The equation of state of the Hubbard model on the two-leg ladder

Spin-½ electrons move on an infinite one-dimensional lattice with sites A and B in each cell. Each cell's bonds, with the far end's cell offset in brackets, are of two types:
  α (legs): A–A(1), B–B(1)
  β (rungs): A–B
Each site has three bonds.

  H = −Σ_bonds t T_ij + Σ_sites U d_i,

with T_ij = Σ_σ (c†_iσ c_jσ + h.c.), n_i = n_i↑ + n_i↓ and d_i = n_i↑ n_i↓. Here t = 1 and U = 2. Let e(n) be the ground-state energy per site at n electrons per site. What do bounds on it prove about the chemical potential, the charge gap at n = 1/2 and phase separation?

Bounds are rounded outwards (lower ones down, upper ones up), and the lines' intercepts down; a tiny safety margin can shift even round values. Percentages come from the printed numbers.

Lower bounds come from Anderson's argument. In a symmetry-averaged state equivalent terms have equal means, so one cell of H − μ Σ n_i has the same mean as any cluster operator h with the same total coefficient for each type of term. That mean is at least the lowest level of h over all particle numbers. All sites are equivalent. The coefficients are optimized on the sites A0 A1 B1 A2, and then on A0 B0 A1 B1 A2 B2 A3 B3, there with T_ij and S_i·S_j allowed on further pairs (S_i the spin at i), in 4 s a point. Sites are named by position, so B1 is site B of cell 1. Upper bounds are from matrix-product states of bond dimension up to 56. The gap between the two is given relative to the energy that the upper bound gains over uncorrelated sites, filled at random so as to minimize just the on-site terms.

At n = 1/2, with sites numbered from 1 as listed, the coefficients on four sites, at μ = −0.7, round to
  h = −2(T_12 + T_24)/2 − T_23 + 1.05(d_1 + d_4)/2 + 2.42 d_2 + 0.53 d_3 − 0.09(n_1 + n_4)/2 + 1.54 n_2 − 0.05 n_3.
With 0, 1, 2, … electrons the lowest levels are about 0.00, −1.16, −2.091, −2.03, −1.92, −1.48, −1.05, 2.12, 6.80. The proved minimum gives e ≥ [−2.0913 − 0.7]/2 ≥ −1.396.

The table's other lower bounds, including all those on 8 sites, come from separate certificates that are not shown. Unless stated otherwise, what follows uses the better lower bound in each row. Each certificate holds at every density, as a line of slope μ below e(n).
n | lower bound, 4 sites | lower bound, 8 sites | upper bound | uncorrelated sites | gap | the better bound's line
1/6 | −0.501 | −0.493 | −0.475 | 0 | 3.8% | −0.025 − 2.813n
1/4 | −0.751 | −0.727 | −0.676 | 0 | 7.5% | −0.091 − 2.544n
1/3 | −0.967 | −0.881 | −0.841 | 0 | 4.8% | −0.316 − 1.696n
1/2 | −1.396 | −1.109 | −1.037 | 0 | 6.9% | −0.602 − 1.015n
2/3 | −1.452 | −1.193 | −1.098 | 0 | 8.7% | −0.941 − 0.379n
3/4 | −1.450 | −1.224 | −1.103 | 0 | 11% | −1.173 − 0.068n
1 | −1.303 | −1.082 | −0.987 | 0 | 9.6% | −2.076 + 0.994n
7/6 | −1.092 | −0.865 | −0.753 | 0.333 | 10% | −2.671 + 1.548n
5/4 | −0.950 | −0.724 | −0.603 | 0.500 | 11% | −3.267 + 2.034n
Exactly, e(0) = 0 and e(2) = 2.

Since e is convex, its slopes on either side of n lie between those of any chords to a lower and a higher density. The best chords give:
  n = 1/6: μ ≥ (−0.493 − 0)/(1/6) ≥ −2.96 and μ ≤ (−0.676 + 0.493)/(1/12) ≤ −2.19
  n = 1/4: μ ≥ (−0.727 − 0)/0.25 ≥ −2.91 and μ ≤ (−0.841 + 0.727)/(1/12) ≤ −1.36
  n = 1/3: μ ≥ (−0.881 + 0.475)/(1/6) ≥ −2.44 and μ ≤ (−1.037 + 0.881)/(1/6) ≤ −0.93
  n = 1/2: μ ≥ (−1.109 + 0.841)/(1/6) ≥ −1.61 and μ ≤ (−1.103 + 1.109)/0.25 ≤ 0.03
  n = 2/3: μ ≥ (−1.193 + 1.037)/(1/6) ≥ −0.94 and μ ≤ (−0.987 + 1.193)/(1/3) ≤ 0.62
  n = 3/4: μ ≥ (−1.224 + 1.037)/0.25 ≥ −0.75 and μ ≤ (−0.987 + 1.224)/0.25 ≤ 0.95
  n = 1: μ ≥ (−1.082 + 1.103)/0.25 ≥ 0.08 and μ ≤ (−0.603 + 1.082)/0.25 ≤ 1.92
  n = 7/6: μ ≥ (−0.865 + 0.987)/(1/6) ≥ 0.73 and μ ≤ (−0.603 + 0.865)/(1/12) ≤ 3.15
  n = 5/4: μ ≥ (−0.724 + 0.987)/0.25 ≥ 1.05 and μ ≤ (2 + 0.724)/0.75 ≤ 3.64
The charge gap at n = 1/2, the jump of the slope, is at most 0.03 + 1.61 = 1.64. Chords cannot show that it is positive.

If two densities coexist, e is linear between them. That rules out these pairs, and any that enclose them:
  0 and 1/3: mixed with weights 1/2 and 1/2, they have energy at least −0.441, but e(1/6) ≤ −0.475;
  1/6 and 1/2: mixed with weights 1/2 and 1/2, they have energy at least −0.801, but e(1/3) ≤ −0.841;
  1/4 and 2/3: mixed with weights 2/5 and 3/5, they have energy at least −1.007, but e(1/2) ≤ −1.037;
  1/3 and 3/4: mixed with weights 3/5 and 2/5, they have energy at least −1.019, but e(1/2) ≤ −1.037;
  1/2 and 1: mixed with weights 1/2 and 1/2, they have energy at least −1.096, but e(3/4) ≤ −1.103;
  2/3 and 7/6: mixed with weights 1/3 and 2/3, they have energy at least −0.975, but e(1) ≤ −0.987;
  3/4 and 5/4: mixed with weights 1/2 and 1/2, they have energy at least −0.974, but e(1) ≤ −0.987;
  7/6 and 2: mixed with weights 9/10 and 1/10, they have energy at least −0.579, but e(5/4) ≤ −0.603.

At a given μ the density minimizes e − μn. A line a + sn and a trial value Φ of e − μn then require a + (s − μ)n ≤ Φ.
  At μ = −2 the state with n = 1/4 reaches −0.176, so n ≥ (−0.176 + 0.025)/(−2.813 + 2) ≥ 0.18 and n ≤ (−0.176 + 0.602)/(−1.015 + 2) ≤ 0.44.
  At μ = −1 the state with n = 1/2 reaches −0.537, so n ≥ (−0.537 + 0.316)/(−1.696 + 1) ≥ 0.31 and n ≤ (−0.537 + 0.941)/(−0.379 + 1) ≤ 0.66.
  At μ = 0 the state with n = 3/4 reaches −1.103, so n ≥ (−1.103 + 0.602)/(−1.015) ≥ 0.49 and n ≤ (−1.103 + 2.076)/0.994 ≤ 0.98.
  At μ = 1 the state with n = 1 reaches −1.987, so n ≥ (−1.987 + 1.173)/(−0.068 − 1) ≥ 0.76 and n ≤ (−1.987 + 3.267)/(2.034 − 1) ≤ 1.24.